Ground state of 5 logarithmic charges on the half-line x > 0 beside 1 fixed charge

5 classical unit charges move on the half-line x > 0, with the pair energy −ln|x − x′|. Each also has the energy U(x) = (1/2)x − (3/2) ln|x|, from a uniform field and a charge 3/2 fixed at 0. Find the lowest energy E₀, and how close small clusters come to it from below.

Bounds are rounded outwards (lower ones down, upper ones up). Gaps come from the printed bounds.

With the order fixed, every term is convex, so the energy lies above its tangent plane and a stationary point is that sector's minimum. Following Stieltjes, let y = Π(x − x_i). The force on x_i from the other mobile charges is y″/(2y′), and must equal U′ = 1/2 − (3/2)/x. So xy″ + (−x + 3)y′ vanishes at all 5 zeros of y, and is a multiple of y. The leading power fixes the factor as −5.

The operator acts as x ↦ −x + 3, x² ↦ −2x² + 8x, x³ ↦ −3x³ + 15x², x⁴ ↦ −4x⁴ + 24x³, x⁵ ↦ −5x⁵ + 35x⁴. Matching powers from the top, each coefficient is the one before times −35, −12, −5, −2, −3/5, so y is proportional to the Laguerre polynomial x⁵ − 35x⁴ + 420x³ − 2100x² + 4200x − 2520, with zeros at 1.031, 2.837, 5.62, 9.683, 15.828.

The energy needs only symmetric functions. The discriminant Π(x_i − x_j)² is 2¹⁵·3⁶·5⁷·7⁴, while |y(0)| = 2³·3²·5·7 and Σx = 35. So
E₀ = 17.5 − 12 ln 2 − 6 ln 3 − 5 ln 5 − 3.5 ln 7,
which lies between −12.267315 and −12.267314.

Cluster bounds, for comparison. Averaging over all subsets of m charges, E is 20/(m(m − 1)) times the mean energy of a subset in the weaker field tU, with t = (m − 1)/4. The same equation gives a subset's minimum. The last column is the gap per pair, relative to the unit coupling.
m | t | polynomial | best positions | minimum | factor | lower bound | gap
2 | 1/4 | x² − 14x + 21 | 1.708, 12.292 | −1.75095 | 10 | −17.510 | 52%
3 | 1/2 | x³ − 21x² + 105x − 105 | 1.333, 5.602, 14.066 | −4.37189 | 10/3 | −14.573 | 23%
4 | 3/4 | 9x⁴ − 252x³ + 2142x² − 6188x + 4641 | 1.146, 3.707, 8.035, 15.113 | −7.88948 | 5/3 | −13.150 | 8.8%